Ground-space overlaps and the gap of a 5-state chain with a matrix-product ground state

On an infinite chain with the states |0⟩, |1⟩, |2⟩, |3⟩, |4⟩, Ω has amplitudes ⋯A(s₁)A(s₂)⋯, where
A(0) = [[0,1,0], [0,0,−2], [−1,0,0]]
A(1) = [[0,0,1], [−2,0,0], [0,−2,0]]
A(2) = [[0,0,1], [1,0,0], [0,2,0]]
A(3) = [[1,0,0], [0,−1,0], [0,0,1]]
A(4) = [[0,1,0], [0,0,2], [−2,0,0]]
In H = Σhᵢ, each h projects 2 adjacent sites on the kernel of their density matrix in Ω. Bound the bulk gap Δ.

All bounds are rounded outwards (lower ones down, upper ones up). Percentages come from the printed bounds.

The entries of A(s₁)A(s₂) give the 2-site states that occur in Ω:
(1,1): −2|01⟩ + |02⟩ − |10⟩ − 2|14⟩ − |20⟩ − 2|24⟩ + |33⟩ − 2|41⟩ + |42⟩
(1,2): −|03⟩ − 2|11⟩ + 2|12⟩ − 2|21⟩ + 2|22⟩ + |30⟩ + |34⟩ − |43⟩
(1,3): −2|00⟩ + 2|04⟩ + |13⟩ + |23⟩ + |31⟩ + |32⟩ − 2|40⟩ + 2|44⟩
(2,1): 2|00⟩ + 4|04⟩ − 2|13⟩ + |23⟩ + 2|31⟩ − |32⟩ − 2|40⟩ − 4|44⟩
(2,2): 4|01⟩ − 4|02⟩ − 2|10⟩ − 2|14⟩ + |20⟩ + |24⟩ + |33⟩ − 4|41⟩ + 4|42⟩
(2,3): −2|03⟩ − 2|11⟩ − 2|12⟩ + |21⟩ + |22⟩ + 2|30⟩ − 2|34⟩ + 2|43⟩
(3,1): −|03⟩ + 4|11⟩ − 2|12⟩ − 4|21⟩ + 2|22⟩ − |30⟩ − 2|34⟩ − 2|43⟩
(3,2): −|00⟩ − |04⟩ + 2|13⟩ − 2|23⟩ − 2|31⟩ + 2|32⟩ − 2|40⟩ − 2|44⟩
(3,3): −|01⟩ − |02⟩ + 4|10⟩ − 4|14⟩ − 4|20⟩ + 4|24⟩ + |33⟩ − 2|41⟩ − 2|42⟩
They span 9 of 25 dimensions. Products of length 2 span all 3×3 matrices and 3 sites have exactly 9 zero-energy states. So on any longer stretch those differ only by their end indices, and Ω is the infinite chain's only one.

Lower bounds. Let εₘ be the least nonzero level of m consecutive terms with open ends. Terms more than 1 apart commute, so their products are ≥ 0, and ‖h‖ ≤ 1. Squaring the block and adding its translates, as Knabe did, then gives Δ ≥ (mεₘ − 1)/(m − 1), which no length below makes positive. A semidefinite program also finds a γ for which H² − γH splits into positive m-term pieces and positive distant products, so Δ ≥ γ.
m | largest matrix | εₘ ≥ | unknowns in the program | γ | seconds
2 | 42 | 0.1001 | 51 | fails (≈ −0.48) | 0.04
3 | 209 | 0.1104 | 2301 | 0.0601 | 5

The transfer map E(X) = ΣA(s)XA(s)ᵀ is [[1,2,2], [5,1,8], [5,8,1]] on X₁₁,X₂₂,X₃₃ and [[−1,0,−1], [6,−1,−2], [−3,0,1]] on X₁₂,X₂₃,X₃₁ (likewise transposed). From (x + 7)(x + 2)²(x + 1)³(x − 2)²(x − 11) = 0 its top eigenvalue is λ = 11, with left eigenvector L = diag(1, 1, 1) and right R = diag(2, 5, 5). The next in modulus is −7, so the correlation length is 2.21.

Inner products of n-site ground states are entries of Eⁿ, here block by block:
E²: [[21,20,20], [50,75,26], [50,26,75]]; [[4,0,0], [−6,1,−6], [0,0,4]]
E³: [[221,222,222], [555,383,726], [555,726,383]]; [[−4,0,−4], [30,−1,−2], [−12,0,4]]
They fix δ = ‖G_XY G_YZ − G_XYZ‖, where G projects on the zero-energy states of adjacent stretches X, Y, Z. Following Fannes, Nachtergaele and Werner, cover the chain by blocks XY of m terms, s = |X| = |Z| sites apart. Each is at least εₘ(1 − G), and those projectors add up to an operator with gap at least 1 − 2δ. Averaging over the s placements gives Δ ≥ (s/m)εₘ(1 − 2δ):
2+1+2 sites: δ ≤ 0.826, no bound
2+2+2 sites: δ ≤ 0.402, Δ ≥ (2/3)·0.1104·0.196 ≥ 0.0144
Nachtergaele's martingale method instead sorts an excitation by the leftmost site Z at which it leaves the ground space. If YZ has n sites and m terms, X is infinite and δ√n < 1, then Δ ≥ εₘ(1 − δ√n)²/m:
∞+2+1 sites: δ ≤ 0.424, δ√3 ≤ 0.735, Δ ≥ 0.1001·0.265²/2 ≥ 0.00351
∞+3+1 sites: δ ≤ 0.27, δ√4 ≤ 0.54, Δ ≥ 0.1104·0.46²/3 ≥ 0.00778

One site has density matrix [[27,0,0,0,−11], [0,33,−19,0,0], [0,−19,27,0,0], [0,0,0,12,0], [−11,0,0,0,33]]/132. A single mode Σₓe^(ikx)(Oₓ − ⟨O⟩)Ω is orthogonal to Ω, so Δ is at most its energy f/S, where f and S are the Fourier sums over all x of ⟨O₀†HOₓ⟩ and of the connected Cₓ = ⟨O₀†Oₓ⟩. Cₓ and S come from unrounded values. The 9 best distinct bounds from the |s⟩⟨t|, with k the best multiple of π/2 or π/3 for each O:
O | ⟨O⟩ | C₀, C₁, C₂ | f | k | S | Δ ≤
|0⟩⟨0| | 9/44 | 315/1936, −37/1936, 23/1936 | 0.1984 − 0.006646 cos k | π | 161/605 | 0.771
|0⟩⟨4| | −1/12 | 35/144, −0.0249, 0.0248 | 0.2708 + 0.01563 cos k | π | 191/440 | 0.588
|1⟩⟨0| | 0 | 9/44, −14/363, 19/3993 | 0.168 − 0.00867 cos k | π | 0.293 | 0.603
|1⟩⟨2| | −19/132 | 0.184, −0.0304, 0.0178 | 0.215 − 0.00140 cos k | π | 0.342 | 0.633
|1⟩⟨3| | 0 | 1/11, −23/1452, 0.00645 | 0.0872 + 0.00416 cos k | π | 0.136 | 0.611
|1⟩⟨4| | 0 | 1/4, 2/33, 58/3993 | 0.22598 − 0.0092563 cos k | 0 | 0.40514 | 0.535
|4⟩⟨0| | −1/12 | 313/1584, −0.0249, 0.0248 | 0.1894 + 0.02288 cos k | π | 171/440 | 0.429
|4⟩⟨1| | 0 | 1/4, 2/33, 58/3993 | 0.238 − 0.0398 cos k | 0 | 0.405 | 0.490
|4⟩⟨3| | 0 | 1/11, −17/1452, 17/5324 | 0.084938 − 0.0071969 cos k | π | 0.12235 | 0.754
Optimizing a plane wave of one tensor that replaces the A's on 1, 2, 3 sites (36, 180, 900 parameters, 6 s) gives Δ ≤ 0.0801, 0.0752, 0.0748 at k = π.

So 0.0601 ≤ Δ ≤ 0.0748, a width of 20% of the upper bound. Overlapping blocks reach 19% of the upper bound, and the martingale method 10%.